Frustrated array of π junctions on the honeycomb lattice with second neighbours: moment bootstrap

On the infinite honeycomb lattice with second neighbours (short bonds to first and long bonds to second neighbours), each site has a phase θ and an integer charge n = −i∂/∂θ. A site has 3 short bonds and 6 long bonds. With θ_ij = θ_i − θ_j,
H = ½ Σ n_i² + ½ Σ_short cos θ_ij + ¼ Σ_long cos θ_ij.
Bound the ground-state energy per site, e.

Bounds and proved ranges are rounded outwards (lower ends down, upper ends up). Gaps come from the rounded bounds.

A first lower bound is an uncertainty relation. Let C + iS = −½ Σ_short exp i(θ − θ_j) − ¼ Σ_long exp i(θ − θ_j) around a site, so that C² + S² ≤ 9. For A = n − i(1/3)S, A†A ≥ 0 reads n² ≥ (1/3)C − (1/9)S². A site's energy is at least ½n² − ½C ≥ (1/18)C² − (1/3)C − 1/2, so e ≥ −1.

Trial states give the upper bounds −0.0748 from a mean-field product with |⟨exp iθ⟩| = 0.68; −0.0972 from a product of clusters of 4 sites.

The bootstrap works with the moments of a large periodic lattice's ground state, which stays a ground state when averaged over the space group, complex conjugation, the global phase and (θ, n) → (−θ, −n). Let 1 be a neighbour of site 0 across a short bond and 2 be a neighbour across a long bond, with a prime for another such neighbour, and average over the choices. Products are Weyl-ordered. Then
e = ½⟨n²⟩ + ¾⟨cos(θ₀ − θ₁)⟩ + ¾⟨cos(θ₀ − θ₂)⟩.
Minimizing this under constraints that the ground state obeys gives a lower bound. For any operators O, the matrix ⟨O†O′⟩ is positive (positivity), and ⟨[H, O]⟩ = 0 (stationarity). As no O can lower the energy, the matrix G(O, O′) = ½⟨O†[H, O′] + O′†[H, O]⟩ is positive too (stability). For example,
⟨[H, n₀ exp i(θ₀ − θ₁)]⟩ = 1/4 + ½⟨cos(θ₁ − θ₁′)⟩ + ¾⟨cos(θ₁ − θ₂)⟩ − ⟨n₀n₁ cos(θ₀ − θ₁)⟩ + ⟨n₀² cos(θ₀ − θ₁)⟩ − ¼⟨cos(2θ₀ − 2θ₁)⟩ − ½⟨cos(2θ₀ − θ₁ − θ₁′)⟩ − ¾⟨cos(2θ₀ − θ₁ − θ₂)⟩ = 0
⟨[H, n₀ exp i(θ₀ − θ₂)]⟩ = 1/8 + ¾⟨cos(θ₁ − θ₂)⟩ + (5/8)⟨cos(θ₂ − θ₂′)⟩ − ⟨n₀n₂ cos(θ₀ − θ₂)⟩ + ⟨n₀² cos(θ₀ − θ₂)⟩ − (1/8)⟨cos(2θ₀ − 2θ₂)⟩ − ¾⟨cos(2θ₀ − θ₁ − θ₂)⟩ − (5/8)⟨cos(2θ₀ − θ₂ − θ₂′)⟩ = 0
G(n, n) = −¾⟨cos(θ₀ − θ₁)⟩ − ¾⟨cos(θ₀ − θ₂)⟩
G(exp(iθ), exp(iθ)) = 1/2
G(n exp(iθ), n exp(iθ)) = 1/8 + (3/2)⟨n²⟩ − ¾⟨cos(θ₀ − θ₁)⟩ − ¾⟨cos(θ₀ − θ₂)⟩
G(exp(iθ), n exp(iθ)) = 1/4 + ⟨n²⟩

The first rung is positivity for the operators 1, n₀, and n_j and exp ±iθ_0j for the 9 neighbours j of site 0. Later rungs add stationarity and stability, which grow with the moments in use, and these groups of operators (not counting any that the first rung has):
phases (10 operators): exp iθ within one step
doubles (18 operators): exp 2iθ_ij on bonds at site 0
kicks (56 operators): exp iθ_i times 1, n_i, n_j or exp iθ_ij on the same bonds
currents (36 operators): n_i exp ±iθ_ij there
Each dual certificate is checked in interval arithmetic. Its residual is controlled by a priori bounds from ⟨n²⟩ ≤ 3.1, which holds because e is at most the energy of n = 0.

Each row keeps the earlier constraints. Where there was a choice, the first column shows the gap that each candidate would leave, and the best was taken. Gaps to −0.0972 are relative to the best trial state's gain over the state n = 0, which is 0.0972.
gap if added | added | moments | largest matrix | e ≥ | gap | seconds (other candidates excluded)
– | first rung | 23 | 29 | −0.2859 | 194% | 0.01
phases 194%, doubles 194%, kicks 116%, currents 117%, stationarity 194%, stability 194% | kicks | 90 | 56 | −0.2098 | 116% | 0.07
phases 116%, doubles 116%, currents 116%, stationarity 115%, stability 116% | stationarity | 90 | 56 | −0.2088 | 115% | 0.07
phases 115%, doubles 115%, currents 112%, stability 112% | stability | 573 | 56 | −0.2057 | 112% | 0.8
phases 112%, doubles 109%, currents 105% | currents | 573 | 65 | −0.1997 | 105% | 2
phases 105%, doubles 103% | doubles | 819 | 83 | −0.1975 | 103% | 4
– | phases | 819 | 83 | −0.1975 | 103% | 3
The last rung has 88 stationarity equations. Its gap is 110% without stability, 109% without currents, 108% without stationarity, 106% without kicks, 105% without doubles and still 103% without phases.

Some optimal moments of the first and last rungs follow. They are uncertified, and quantities at an optimum use their unrounded values. Extremizing a moment on the last rung, with the energy held below the best trial state's, proves a range for it. A dash marks a first-rung moment that isn't in e.
moment | first rung | last rung | proved range
⟨n²⟩ | 0.16 | 0.22 | 0.07 to 0.52
⟨cos(θ₀ − θ₁)⟩ | −0.25 | −0.24 | −0.40 to −0.004
⟨cos(θ₀ − θ₂)⟩ | −0.24 | −0.18 | −0.32 to 0.11
⟨n₀n₁⟩ | – | −0.04 | −0.25 to 0.20
⟨cos(2θ₀ − 2θ₁)⟩ | – | 0.09 | −0.21 to 0.23
At the last optimum, G(exp(iθ), n exp(iθ))² ≤ G(exp(iθ), exp(iθ)) G(n exp(iθ), n exp(iθ)) reads 0.474² ≤ 0.500 × 0.770. In all, −0.1975 ≤ e ≤ −0.0972. Fitted to the last rung's moments, the operator A ≈ n₀ + 0.32i Σ_short sin θ_0j + 0.19i Σ_long sin θ_0j − 0.021i Σ_short sin 2θ_0j − 0.0081i Σ_long sin 2θ_0j has ⟨A†A⟩ = 0.000019 before rounding, against 0.22 for its first term alone, so its square is a nearly tight constraint.

With kicks, stationarity, stability, currents and doubles added, at other Josephson couplings:
factor | e ≥ | trial state's e | ⟨n²⟩
1/4 | −0.018 | −0.006 | 0.016 to 0.084
1/2 | −0.064 | −0.021 | 0.03 to 0.25
2 | −0.54 | −0.39 | 0.19 to 0.72
4 | −1.31 | −1.10 | 0.42 to 0.98